Freezing one spin at a time: a lower bound for a 12-site piece of the triangular lattice in the Hubbard model

The sites, with one orbital each, lie on a triangular grid:

       1
 2   3   4   5   6
   7       8       9
            10  11  12

The 16 nearest-neighbour bonds are 2–3–4–5–6, 10–11–12, 1–3, 1–4, 2–7, 3–7, 4–8, 5–8, 6–9, 8–10, 9–11 and 9–12. The Hamiltonian is H = −t Σ hᵢⱼ + U Σ nᵢ↑nᵢ↓, where hᵢⱼ = Σσ (c†ᵢσ cⱼσ + h.c.) hops along a bond. Here t = 1 and U = 4, so energies are in units of t.

We bound E₀, the lowest energy of this finite lattice model with 12 electrons, from below using only 12×12 matrices.

Bounds are rounded outwards (lower ones down, upper ones up), unless marked “about”. Gaps and percentages come from the printed numbers.

The one-electron levels are −2.915, −2.366, −1.809, −1, −0.714, 0.272, 1 (twice), 1.222, 1.459, 1.851 and 2, so 12 free electrons close a shell below a gap of 0.728. Minimizing the one-body part and the interaction separately gives about −17.06. From above, the best determinant found, which breaks spin symmetry with |n↑ − n↓| up to 0.80, gives −6.024 and a Lanczos vector of spin 0 over 853,776 determinants gives E₀ ≤ −7.636, a correlation energy of 1.612.

Every multiplet has a state with six electrons of each spin. Write H = H↑ + H↓, where H↑ has the up spins' one-body terms and half of the interaction. The down electrons don't move in H↑ (a Falicov–Kimball model), so its minimum is found by freezing them on six sites, raising those by 2, and filling the lowest six levels. H↓ has the same minimum. There are 924 patterns, in 370 symmetry classes, and all were bounded in interval arithmetic in 0.02 s. These are the lowest eight and the highest two. A bond is cut if just one of its ends holds a frozen electron.

frozen on | equivalent patterns | bonds cut | moving electrons there | energy ≥
{2, 3, 4, 5, 9, 11} | 4 | 11 | 1.33 | −4.7200
{2, 3, 5, 8, 9, 11} | 2 | 12 | 1.33 | −4.6635
{2, 4, 5, 7, 9, 11} | 2 | 11 | 1.39 | −4.5696
{2, 3, 4, 5, 9, 10} | 4 | 12 | 1.26 | −4.5447
{2, 3, 4, 8, 9, 12} | 4 | 10 | 1.34 | −4.5418
{2, 3, 5, 8, 9, 12} | 4 | 11 | 1.35 | −4.5264
{2, 3, 4, 5, 9, 12} | 4 | 10 | 1.36 | −4.5254
{1, 2, 4, 5, 9, 11} | 4 | 11 | 1.34 | −4.5229
{5, 6, 9, 10, 11, 12} | 2 | 3 | 1.94 | −3.2964
{5, 6, 8, 9, 10, 11} | 1 | 4 | 2.02 | −3.0912

With {2, 3, 4, 5, 9, 11} frozen, the filled levels are −1.903, −1.384, −0.990, −0.586, −0.336 and 0.479, and the next is 2.048. Before rounding, the filled levels add up to the table's first energy, so E₀ ≥ 2×(−4.7200) = −9.4400. That closes 81% of the distance from −17.06 to the upper bound and leaves 112% of the correlation energy.

Nothing yet makes the frozen and the moving electrons share one density, as the two spins do at Sᶻ = 0 in any multiplet. Adding Σ wᵢ(nᵢ↑ − nᵢ↓) to H↑ and subtracting it from H↓ leaves H unchanged, and keeps the halves mirror images. A moving electron now pays wᵢ and a frozen one −wᵢ. The table gives mean densities per spin and site for the pattern above, each rounded on its own, and tuned values of w, with w₁ = 0.

equivalent sites | frozen | moving | trial state | w
1 | 0 | 0.78 | 0.51 | 0
2, 7 | 1/2 | 0.44 | 0.46 | −0.03
3 | 1 | 0.23 | 0.47 | −0.15
4 | 1 | 0.25 | 0.50 | −0.09
5, 8 | 1/2 | 0.47 | 0.49 | 0.09
6, 10 | 0 | 0.84 | 0.55 | 0.3
9, 11 | 1 | 0.22 | 0.49 | 0.09
12 | 0 | 0.77 | 0.54 | 0.03

lowest patterns now | bonds cut | filled levels' sum ≥ | Σw over the pattern | energy ≥
{1, 2, 5, 8, 9, 11} | 12 | −4.0318 | 0.33 | −4.3618
{2, 3, 5, 8, 9, 11} | 12 | −4.1795 | 0.18 | −4.3595
{1, 5, 6, 8, 10, 12} | 8 | −3.5487 | 0.81 | −4.3587
{3, 5, 6, 8, 10, 12} | 10 | −3.6984 | 0.66 | −4.3584
{1, 2, 5, 8, 9, 10} | 11 | −3.8167 | 0.54 | −4.3567
{1, 2, 4, 5, 9, 10} | 12 | −3.9962 | 0.36 | −4.3562

So E₀ ≥ 2×(−4.3618) = −8.7236, and the gap shrinks by 40%, to 67% of the correlation energy. For other U and electron numbers N the same steps give:

U | N | a lowest pattern at w = 0 | bonds cut | E₀ ≥ | with tuned w | E₀ ≤ (determinant)
−4 | 12 | {1, 2, 5, 6, 10, 12} | 11 | −33.440 | −32.891 | −30.658
0.5 | 12 | {2, 3, 4, 7, 9, 11} | 8 | −15.847 | −15.569 | −15.502
2 | 12 | {2, 3, 4, 5, 9, 11} | 11 | −12.640 | −11.858 | −10.861
8 | 12 | {2, 3, 4, 5, 9, 11} | 11 | −5.699 | −5.404 | −3.006
16 | 12 | {2, 3, 5, 8, 9, 11} | 12 | −3.019 | −2.933 | −1.501
4 | 6 | {1, 6, 10} | 6 | −13.379 | −12.188 | −10.917
4 | 8 | {1, 2, 7, 12} | 6 | −13.799 | −13.127 | −11.253
4 | 10 | {2, 4, 6, 8, 12} | 11 | −12.262 | −12.018 | −9.672
4 | 14 | {3, 4, 5, 8, 9, 11, 12} | 8 | −3.970 | −2.963 | −0.501
4 | 16 | {4, 5, 6, 8, 9, 10, 11, 12} | 2 | 4.343 | 4.840 | 6.844
4 | 18 | {3, 4, 5, 6, 8, 9, 10, 11, 12} | 4 | 13.839 | 14.520 | 15.265